The spectral gap from a supersymmetric partner

(a) On the line let W = 3x³/2 + 2x² − 2x and H₋ = −d²/dx² + W² − W′. Bound the gap Δ above its ground state.
(b) As in (a), with W = 3x³ + 2x² − 2x.

Bounds are rounded outwards (lower ones down, upper ones up). Percentages come from the rounded numbers as printed.

(a) With Q = d/dx + W, H₋ = Q†Q annihilates the normalizable exp(−∫W). QQ† has the same spectrum without that zero, so Δ is the lowest level of H = QQ† = −d²/dx² + V, with V = W² + W′. Here V = 9x⁶/4 + 6x⁵ − 2x⁴ − 8x³ + 17x²/2 + 4x − 2.

The Bakry–Émery bound Δ ≥ inf 2W′ says nothing, as 2W′ = 9x² + 8x − 4 gets down to about −5.8.

For real w(x), integrating ‖ψ′ + wψ‖² by parts gives H = A†A + U, with A = d/dx + w and U = V + w′ − w². As A†A ≥ 0, Δ ≥ inf U, and a number lies under U if the difference can be written with no negative term.

With w = kx³ + bx + a, U = (9/4 − k²)x⁶ + 6x⁵ − (2bk + 2)x⁴ − (2ak + 8)x³ + (−b² + 3k + 17/2)x² + (4 − 2ab)x − a² + b − 2, and inf U is largest near a = 0.390, b = 2.82 and k = −0.387. For w = −x³/2 + 14x/5 + 2/5,
  w′ = 14/5 − 3x²/2 and w² = x⁶/4 − 14x⁴/5 − 2x³/5 + 196x²/25 + 56x/25 + 4/25
  U = 2x⁶ + 6x⁵ + 4x⁴/5 − 38x³/5 − 21x²/25 + 44x/25 + 16/25
  U − 278/1215 = (x + 1/3)²[2(x² + 7x/6 − 27/20)² + (13/90)(x − 35/78)² + 173/35100] + (11/225)(x + 2/9)² ≥ 0
so Δ ≥ 278/1215 > 0.228.

With w = sx³ + kx² + bx + a, U = (9/4 − s²)x⁶ + (6 − 2ks)x⁵ − (2bs + k² + 2)x⁴ − (2as + 2bk + 8)x³ + (−2ak − b² + 3s + 17/2)x² + (−2ab + 2k + 4)x − a² + b − 2, and inf U is largest near a = 0.361, b = 2.74, k = −0.812 and s = −0.919. For w = −15x³/16 − 13x²/16 + 43x/16 + 3/8,
  w′ = −45x²/16 − 13x/8 + 43/16 and w² = 225x⁶/256 + 195x⁵/128 − 1121x⁴/256 − 649x³/128 + 1693x²/256 + 129x/64 + 9/64
  U = 351x⁶/256 + 573x⁵/128 + 609x⁴/256 − 375x³/128 − 237x²/256 + 23x/64 + 35/64
  U − 857/2048 = (x − 1/2)²[(351/256)(x² + 499x/234 + 3/5)² + (347/99840)(x − 819/347)² + 199/277600] + 335x²/4096 ≥ 0
so Δ ≥ 857/2048 > 0.418.

No orthogonality is needed for an upper bound on the partner. Take ψ = φ = e^(−3(x + 1/6)²/2), so that ψ′/φ = −3x − 1/2. Averaging over the normalized φ², x is Gaussian with mean −1/6 and variance 1/6, so ⟨x⟩ = −1/6, ⟨x²⟩ = 7/36, ⟨x³⟩ = −19/216, ⟨x⁴⟩ = 145/1296, ⟨x⁵⟩ = −601/7776 and ⟨x⁶⟩ = 4951/46656. Then
  kinetic = ⟨9x² + 3x + 1/4⟩ = 7/4 − 1/2 + 1/4 = 3/2
  potential = ⟨9x⁶/4 + 6x⁵ − 2x⁴ − 8x³ + 17x²/2 + 4x − 2⟩ = 4951/20736 − 601/1296 − 145/648 + 19/27 + 119/72 − 2/3 − 2 = −15737/20736
and Δ ≤ 3/2 − 15737/20736 = 15367/20736 < 0.742.

So 0.418 ≤ Δ ≤ 0.742, a gap of 45% of Δ itself. Numerically (uncertified) Δ ≈ 0.7232. On the same scale the lower bounds 0.228 and 0.418 miss it by 68% and 42%, and the upper by 2.6%.

(b) Here V = 9x⁶ + 12x⁵ − 8x⁴ − 8x³ + 13x² + 4x − 2.

The Bakry–Émery bound Δ ≥ inf 2W′ says nothing, as 2W′ = 18x² + 8x − 4 gets down to about −4.9.

With w = bx + a, U = 9x⁶ + 12x⁵ − 8x⁴ − 8x³ + (13 − b²)x² + (4 − 2ab)x − a² + b − 2, and inf U is largest near a = 0.614 and b = 2.95. For w = 3x + 2/3,
  w′ = 3 and w² = 9x² + 4x + 4/9
  U = 9x⁶ + 12x⁵ − 8x⁴ − 8x³ + 4x² + 5/9
  U − 5/9 = 9x⁶ + 12x⁵ − 8x⁴ − 8x³ + 4x² = 9x²(x² + 2x/3 − 2/3)² ≥ 0
so Δ ≥ 5/9 > 0.555.

Take ψ = φ = e^(−5(x + 1/6)²/3), so that ψ′/φ = −10x/3 − 5/9. Averaging over the normalized φ², x is Gaussian with mean −1/6 and variance 3/20, so ⟨x⟩ = −1/6, ⟨x²⟩ = 8/45, ⟨x³⟩ = −43/540, ⟨x⁴⟩ = 1511/16200, ⟨x⁵⟩ = −1231/19440 and ⟨x⁶⟩ = 5869/72900. Then
  kinetic = ⟨100x²/9 + 100x/27 + 25/81⟩ = 160/81 − 50/81 + 25/81 = 5/3
  potential = ⟨9x⁶ + 12x⁵ − 8x⁴ − 8x³ + 13x² + 4x − 2⟩ = 5869/8100 − 1231/1620 − 1511/2025 + 86/135 + 104/45 − 2/3 − 2 = −1/2
and Δ ≤ 5/3 − 1/2 = 7/6 < 1.167.

So 0.555 ≤ Δ ≤ 1.167, a gap of 54% of Δ itself. Numerically (uncertified) Δ ≈ 1.1426. On the same scale the lower bound misses it by 51%, and the upper by 2.1%.